Bound states of a waveguide link with two leads

· · · · A → · ·
· · · · B · · ·
· · · · C D · ·
· · · · · E F G
· H · · I J K ·
L M N O P Q · ·
· · R · · S · ·
· · · · · T → ·

A to T are unit squares. Each arrow continues its row or column to infinity. With hard walls, bound the eigenvalues λₙ of −∇² below the continuum.

Bounds are rounded outwards (lower ones down, upper ones up). Gaps and binding energies come from the printed numbers.

The leads are 1 wide, so the continuum's edge is π² = 9.869604. Hersch's method gives each shared border its own number p, and adds p∫ψ² over that border to the energy on one side and −p∫ψ² on the other, which changes nothing in total. Each piece then separates into intervals with these Robin coefficients at their ends (∞ at walls), and λ₁ is at least the lowest piece's level. The table gives each interval's two coefficients and its ground state, with rounded constants and coordinates measured within the piece, and adds up the exact levels, each rounded down.

piece | x ends: ground state | y ends: ground state | level ≥
A | (∞, 2.63): sin(2.40x) | (−1.8, ∞): sinh(1.68(1−y)) | 5.76 − 2.82 = 2.94
B | (∞, ∞): sin(πx) | (−2.6, 1.8): cosh(2.61(1−y) + 0.85) | 9.86 − 6.79 = 3.07
C | (∞, −1.7): sinh(1.55x) | (∞, 2.6): sin(2.40y) | −2.42 + 5.74 = 3.32
D | (1.7, ∞): sin(2.22(1−x)) | (−1.6, ∞): sinh(1.43(1−y)) | 4.94 − 2.04 = 2.90
E | (∞, 0.5): sin(1.84x) | (−0.8, 1.6): sinh(0.617(1−y) + 0.41) | 3.37 − 0.39 = 2.98
F | (−0.5, 2.6): sin(0.681(1−x) + 0.26) | (0, ∞): cos(πy/2) | 0.46 + 2.46 = 2.92
G | (−2.6, ∞): sinh(2.57(1−x)) | (∞, ∞): sin(πy) | −6.61 + 9.86 = 3.25
H | (∞, ∞): sin(πx) | (−2.6, ∞): sinh(2.57(1−y)) | 9.86 − 6.61 = 3.25
I | (∞, −0.8): sin(0.759x) | (0, ∞): cos(πy/2) | 0.57 + 2.46 = 3.03
J | (0.8, 0.8): cos(1.19x − 0.59) | (0.9, 0.8): cos(1.22y − 0.64) | 1.40 + 1.48 = 2.88
K | (−0.8, ∞): sin(0.759(1−x)) | (∞, 0): sin(πy/2) | 0.57 + 2.46 = 3.03
L | (∞, −2.6): sinh(2.57x) | (∞, ∞): sin(πy) | −6.61 + 9.86 = 3.25
M | (2.6, −1.7): sinh(1.67x + 0.76) | (∞, 2.6): sin(2.40y) | −2.81 + 5.74 = 2.93
N | (1.7, −1.6): sinh(1.60x + 1.7) | (2.6, ∞): sin(2.40(1−y)) | −2.55 + 5.74 = 3.19
O | (1.6, −2.6): cosh(2.61x + 0.71) | (∞, ∞): sin(πy) | −6.80 + 9.86 = 3.06
P | (2.6, −0.5): sin(0.681x + 0.26) | (∞, 0): sin(πy/2) | 0.46 + 2.46 = 2.92
Q | (0.5, ∞): sin(1.84(1−x)) | (2.6, −0.9): sinh(0.642y + 0.25) | 3.37 − 0.42 = 2.95
R | (∞, ∞): sin(πx) | (∞, −2.6): sinh(2.57y) | 9.86 − 6.61 = 3.25
S | (∞, ∞): sin(πx) | (1.8, −2.6): cosh(2.61y + 0.85) | 9.86 − 6.79 = 3.07
T | (∞, 2.63): sin(2.40x) | (∞, −1.8): sinh(1.68y) | 5.76 − 2.82 = 2.94

The leads at A and T, with p = −2.63, have π² − 2.63² ≥ 2.95. So λ₁ ≥ 2.88.

Cutting off a lead 1.5 widths down with a Robin wall of coefficient κ leaves a tail that costs at least its threshold minus κ². So λₙ is at least the smaller of that and the cut region's n-th level, which finite elements bound by Lehmann–Goerisch. The same functions, with tails that decay at the rate κ, give upper bounds. Binding is the edge minus the upper bound.

n | κ | lower | upper | binding/edge | gap/binding
1 | 2.531 | 3.45875 | 3.45879 | 65.0% | 0.00062%
2 | 2.184 | 5.09784 | 5.09788 | 48.3% | 0.00084%
3 | 1.596 | 7.32079 | 7.32116 | 25.8% | 0.015%
4 | 1.23 | 8.35512 | 8.35524 | 15.3% | 0.0079%
5 | 0.9293 | 9.00562 | 9.00574 | 8.75% | 0.014%
6 | 0.8711 | 9.11038 | 9.11050 | 7.69% | 0.016%
7 | 0.7538 | 9.30097 | 9.30111 | 5.76% | 0.025%
8 | 0.5792 | 9.53375 | 9.53393 | 3.40% | 0.054%

Neumann cuts at the arrows' tails leave level 9 at or above 10.10, so exactly eight levels lie below the edge. The maps give the trial probabilities in percent (uncertified), with the sign of ψ, or ± where both signs matter.

n = 1, with under 1% in the leads:
 ·  ·  ·  · <1  ·  ·  ·
 ·  ·  ·  · <1  ·  ·  ·
 ·  ·  ·  · <1  1  ·  ·
 ·  ·  ·  ·  · 12  9 <1
 · <1  ·  · 10 37 10  ·
<1 <1 <1 <1  9 12  ·  ·
 ·  · <1  ·  · <1  ·  ·
 ·  ·  ·  ·  · <1  ·  ·

n = 2, with under 1% in the leads:
  ·   ·   ·   ·  <1   ·   ·   ·
  ·   ·   ·   ·  <1   ·   ·   ·
  ·   ·   ·   ·  <1  −1   ·   ·
  ·   ·   ·   ·   · −15 −18  −1
  ·  <1   ·   · +11  ±9 −10   ·
 <1  <1  <1  +1 +19 +14   ·   ·
  ·   ·  <1   ·   ·  +1   ·   ·
  ·   ·   ·   ·   ·  <1   ·   ·

n = 3, with under 1% in the leads:
  ·   ·   ·   ·  <1   ·   ·   ·
  ·   ·   ·   ·  <1   ·   ·   ·
  ·   ·   ·   ·  <1  <1   ·   ·
  ·   ·   ·   ·   ·  <1  <1  <1
  ·  +6   ·   ·  <1  <1  <1   ·
 +3 +39 +40  +5  <1  <1   ·   ·
  ·   ·  +7   ·   ·  <1   ·   ·
  ·   ·   ·   ·   ·  <1   ·   ·

n = 4, with 1% in the leads:
  ·   ·   ·   ·  +4   ·   ·   ·
  ·   ·   ·   · +11   ·   ·   ·
  ·   ·   ·   · +30 +33   ·   ·
  ·   ·   ·   ·   · +11  ±1  <1
  ·  <1   ·   ·  <1  −3  −4   ·
 <1  <1  <1  <1  +2  <1   ·   ·
  ·   ·  <1   ·   ·  <1   ·   ·
  ·   ·   ·   ·   ·  <1   ·   ·

n = 5, with 6% in the leads:
  ·   ·   ·   ·  +2   ·   ·   ·
  ·   ·   ·   ·  +2   ·   ·   ·
  ·   ·   ·   ·  +1  <1   ·   ·
  ·   ·   ·   ·   ·  ±2 −16  −3
  ·  +1   ·   ·  ±2 +19  ±2   ·
 +1  +4  −2  −5 −12  ±4   ·   ·
  ·   ·  <1   ·   ·  −7   ·   ·
  ·   ·   ·   ·   ·  −9   ·   ·

n = 6, with 17% in the leads:
  ·   ·   ·   ·  +2   ·   ·   ·
  ·   ·   ·   ·  +1   ·   ·   ·
  ·   ·   ·   ·  <1  <1   ·   ·
  ·   ·   ·   ·   ·  <1  −1  <1
  ·  +1   ·   ·  −3  +2  <1   ·
 +1  +5  −2  −6  −8  +6   ·   ·
  ·   ·  −1   ·   · +16   ·   ·
  ·   ·   ·   ·   · +28   ·   ·

n = 7, with 27% in the leads:
  ·   ·   ·   · +38   ·   ·   ·
  ·   ·   ·   · +12   ·   ·   ·
  ·   ·   ·   ·  ±1  −6   ·   ·
  ·   ·   ·   ·   ·  −5  +3  +1
  ·  <1   ·   ·  <1  ±1  +3   ·
 <1  −1  +1  +1  <1  <1   ·   ·
  ·   ·  <1   ·   ·  <1   ·   ·
  ·   ·   ·   ·   ·  <1   ·   ·

n = 8, with 4% in the leads:
  ·   ·   ·   ·  <1   ·   ·   ·
  ·   ·   ·   ·  <1   ·   ·   ·
  ·   ·   ·   ·  <1  <1   ·   ·
  ·   ·   ·   ·   ·  ±1  −7  −2
  ·  −7   ·   ·  ±1  +6  ±1   ·
 −6 −21 +21  +6  −3  −2   ·   ·
  ·   ·  +7   ·   ·  ±1   ·   ·
  ·   ·   ·   ·   ·  +4   ·   ·